Freezing one spin at a time: a lower bound for pteridine in the Hubbard model

The molecule is C₆H₄N₄, with the SMILES c1cnc2ncncc2n1. Its 10 heavy atoms, numbered in that order, have one π orbital each, and the 11 bonds are 1–2–…–10, 1–10 and 4–9. The Hamiltonian is H = −t Σ hᵢⱼ + Σ εᵢnᵢ + U Σ nᵢ↑nᵢ↓, where hᵢⱼ = Σσ (c†ᵢσ cⱼσ + h.c.) hops along a bond. Here t = 1 and U = 2, so energies are in units of t. The site energy εᵢ is −0.5 on nitrogens 3, 5, 7 and 10, and 0 elsewhere.

We bound E₀, the lowest energy of this finite lattice model with 10 π electrons, from below using only 10×10 matrices.

Bounds are rounded outwards (lower ones down, upper ones up), unless marked “about”. Gaps and percentages come from the printed numbers.

The Hückel levels are −2.484, −1.842, −1.583, −1.103, −0.919, 0.332, 0.910, 1.077, 1.455 and 2.158, so 10 free electrons close a shell below a gap of 1.251. Minimizing the one-body part and the interaction separately gives about −15.86. From above, the best determinant found gives −10.793 and a Lanczos vector of spin 0 over 63,504 determinants gives E₀ ≤ −11.439, a correlation energy of 0.646.

Every multiplet has a state with five electrons of each spin. Write H = H↑ + H↓, where H↑ has the up spins' one-body terms and half of the interaction. The down electrons don't move in H↑ (a Falicov–Kimball model), so its minimum is found by freezing them on five atoms, raising those by 1, and filling the lowest five levels. H↓ has the same minimum. There are 252 patterns, and all were bounded in interval arithmetic in 0.02 s. These are the lowest eight and the highest two. A bond is cut if just one of its ends holds a frozen electron.

frozen on | equivalent patterns | bonds cut | moving electrons there | energy ≥
{1, 2, 4, 6, 8} | 1 | 9 | 1.44 | −6.1371
{2, 4, 6, 8, 10} | 1 | 11 | 1.41 | −6.1238
{2, 4, 6, 8, 9} | 1 | 8 | 1.54 | −6.0691
{1, 2, 6, 8, 9} | 1 | 7 | 1.60 | −6.0382
{1, 4, 6, 8, 9} | 1 | 8 | 1.58 | −6.0359
{1, 2, 4, 6, 9} | 1 | 8 | 1.59 | −6.0076
{1, 3, 4, 6, 8} | 1 | 9 | 1.59 | −5.9884
{1, 4, 6, 8, 10} | 1 | 9 | 1.62 | −5.9789
{3, 5, 7, 8, 10} | 1 | 8 | 2.17 | −5.4565
{3, 5, 6, 7, 10} | 1 | 6 | 2.20 | −5.4461

With {1, 2, 4, 6, 8} frozen, the filled levels are −2.125, −1.477, −1.341, −0.820 and −0.374, and the next is 0.856. Before rounding, the filled levels add up to the table's first energy, so E₀ ≥ 2×(−6.1371) = −12.2742. That closes 81% of the distance from −15.86 to the upper bound and leaves 129% of the correlation energy.

Nothing yet makes the frozen and the moving electrons share one density, as the two spins do at Sᶻ = 0 in any multiplet. Adding Σ wᵢ(nᵢ↑ − nᵢ↓) to H↑ and subtracting it from H↓ leaves H unchanged, and keeps the halves mirror images. A moving electron now pays wᵢ and a frozen one −wᵢ. The table gives densities per spin and atom for the pattern above, each rounded on its own, and tuned values of w, with w₁ = 0.

atom | frozen | moving | trial state | w
1 | 1 | 0.33 | 0.47 | 0
2 | 1 | 0.28 | 0.47 | 0.02
3 | 0 | 0.73 | 0.54 | 0.18
4 | 1 | 0.31 | 0.47 | 0.03
5 | 0 | 0.77 | 0.55 | 0.22
6 | 1 | 0.26 | 0.46 | 0.05
7 | 0 | 0.76 | 0.55 | 0.22
8 | 1 | 0.26 | 0.46 | 0.04
9 | 0 | 0.63 | 0.48 | −0.01
10 | 0 | 0.68 | 0.54 | 0.19

lowest patterns now | bonds cut | filled levels' sum ≥ | Σw over the pattern | energy ≥
{2, 4, 6, 8, 10} | 11 | −5.5594 | 0.33 | −5.8894
{2, 4, 5, 7, 10} | 9 | −5.2088 | 0.68 | −5.8888
{3, 4, 5, 7, 10} | 7 | −5.0472 | 0.84 | −5.8872
{3, 5, 7, 8, 10} | 8 | −5.0362 | 0.85 | −5.8862
{3, 5, 7, 9, 10} | 9 | −5.0860 | 0.8 | −5.8860
{2, 3, 5, 7, 10} | 8 | −5.0544 | 0.83 | −5.8844

So E₀ ≥ 2×(−5.8894) = −11.7788, and the gap shrinks by 59%, to 53% of the correlation energy. For other U and electron numbers N the same steps give:

U | N | a lowest pattern at w = 0 | bonds cut | E₀ ≥ | with tuned w | E₀ ≤ (determinant)
−4 | 10 | {1, 3, 5, 7, 9} | 11 | −30.000 | −29.507 | −28.023
0.5 | 10 | {1, 2, 4, 6, 8} | 9 | −14.829 | −14.652 | −14.587
4 | 10 | {2, 4, 6, 8, 10} | 11 | −10.000 | −9.308 | −7.154
8 | 10 | {1, 2, 4, 6, 8} | 9 | −7.728 | −6.687 | −4.703
16 | 10 | {1, 2, 4, 6, 8} | 9 | −6.080 | −4.628 | −3.369
2 | 8 | {1, 6, 8, 9} | 7 | −12.157 | −11.719 | −10.804
2 | 12 | {1, 2, 4, 6, 8, 9} | 8 | −9.402 | −8.631 | −7.822